Exact dimer ground states of a spin-½ chain with two dimers and a lone spin per cell

Each cell n ∈ ℤ has spins aₙ, bₙ, cₙ, dₙ and fₙ of length ½ (ħ = 1), in that order. With Tₙ = aₙ + bₙ and Uₙ = cₙ + dₙ,

H = D + λV, D = Σₙ [0.5 Tₙ² + 0.5 Uₙ²], V = Σₙ [dₙ·Tₙ₊₁ + 2 cₙ·Tₙ + dₙ·Tₙ + bₙ·Uₙ + fₙ·Uₙ].

Singlets on these dimers have energy 0. Bracket the range −λ₋ ≤ λ ≤ λ₊ in which no state is lower.

Bounds are rounded outwards (lower ones down, upper ones up), but values after ≈ are rounded to the nearest. Percentages come from the printed bounds.

If C is a spin, or a sum of spins, outside a dimer of total spin T, and has length at most ℓ, then −r T²/2 ≤ C·T ≤ ℓ T²/2, with r = 1 for ℓ = ½ and ℓ + 1 otherwise, the triplet being the worst case. H ≥ 0 as long as each dimer's term in D pays for its terms in λV.

For λ > 0, the terms of V, grouped by dimer, obey (dₙ₋₁ + cₙ + dₙ)·Tₙ + cₙ·Tₙ ≥ −(5/2 + 1) Tₙ²/2 and (bₙ + fₙ)·Uₙ ≥ −2 Uₙ²/2, so λ₊ ≥ 2/7. H is also the sum of the translates of

(5/12) T₁² + (1/12) T₂² + 0.5 U₁² + λ[d₁·T₂ + 2 c₁·T₁ + d₁·T₁ + b₁·U₁ + f₁·U₁],

which on a₁…b₂ first turns negative at |λ| = 0.4066 for total spin ½, 0.4059 for 3/2 and 1.0109 for 5/2 (and no sooner for any other), so λ₊ ≥ 0.405.

Any state with ⟨λV⟩ < 0 wins once |λ| > ⟨D⟩/|⟨V⟩|. Trial states that gained little or nothing are left out. As a product state that repeats every cell, couple b₁ with c₁ to a singlet, so that ⟨b₁·c₁⟩ = −3/4; couple f₁ + a₂ (spin 1) with d₁ to total spin ½, pointing up, so that, for example, ⟨d₁·f₁⟩ = −1/2, ⟨fᶻ₁⟩ = 1/3 and ⟨dᶻ₁⟩ = −1/6. Per cell this has ⟨D⟩ = 3/2 and ⟨V⟩ = −119/36, so λ₊ ≤ 54/119 ≈ 0.4538. The best state of a finite run, with singlets and unpolarized lone spins elsewhere, gives λ₊ ≤ 0.4310 on c₁…f₂ (total spin 0) and 0.4263 on a₁…f₂ (0). Matrix-product states of bond dimension χ give λ₊ ≤ 1.7796/4.2128 ≤ 0.4225 (χ = 8). The shares printed above for a₁…b₂ are rounded, so its optimized bound below is higher. Sharing each term among its copies in a cluster, equally or optimally, gives these lower bounds on λ₊:

best cluster tried of each length | equal shares | optimized | short of 0.4225 by | time
a₁…b₂ | 0.341 | 0.4079 | 3.5% | 0.04 s
a₁…c₂ | 0.3749 | 0.411 | 2.7% | 0.05 s
a₁…d₂ | 0.372 | 0.412 | 2.5% | 0.09 s
a₁…f₂ | 0.377 | 0.4134 | 2.2% | 0.2 s
a₁…a₃ | 0.377 | 0.4134 | 2.2% | 0.6 s
a₁…b₃ | 0.360 | 0.4166 | 1.4% | 3 s

So 0.4166 ≤ λ₊ ≤ 0.4225. The lower bound comes from the row a₁…b₃, and the upper from the state with χ = 8, by separate certificates that are not printed.

For λ < 0, the terms of −V, grouped by dimer, obey −(dₙ₋₁ + cₙ + dₙ)·Tₙ − cₙ·Tₙ ≥ −(3/2 + 1/2) Tₙ²/2 and −(bₙ + fₙ)·Uₙ ≥ −Uₙ²/2, so λ₋ ≥ 1/2. H is also the sum of the translates of

0.5 T₂² + 0.5 U₂² + λ[d₁·T₂ + 2 c₂·T₂ + d₂·T₂ + b₂·U₂ + f₂·U₂],

which on d₁…f₂ first turns negative at |λ| = 1.2935 for total spin ½, 0.8944 for 3/2, 2/3 for 5/2 and 2/3 for 7/2, so λ₋ ≥ 2/3.

As a product state that repeats every cell, point a₁, b₁, c₁, d₁, f₁ up. Per cell this has ⟨D⟩ = 2 and ⟨V⟩ = 3, so λ₋ ≤ 2/3. So λ₋ = 2/3 exactly.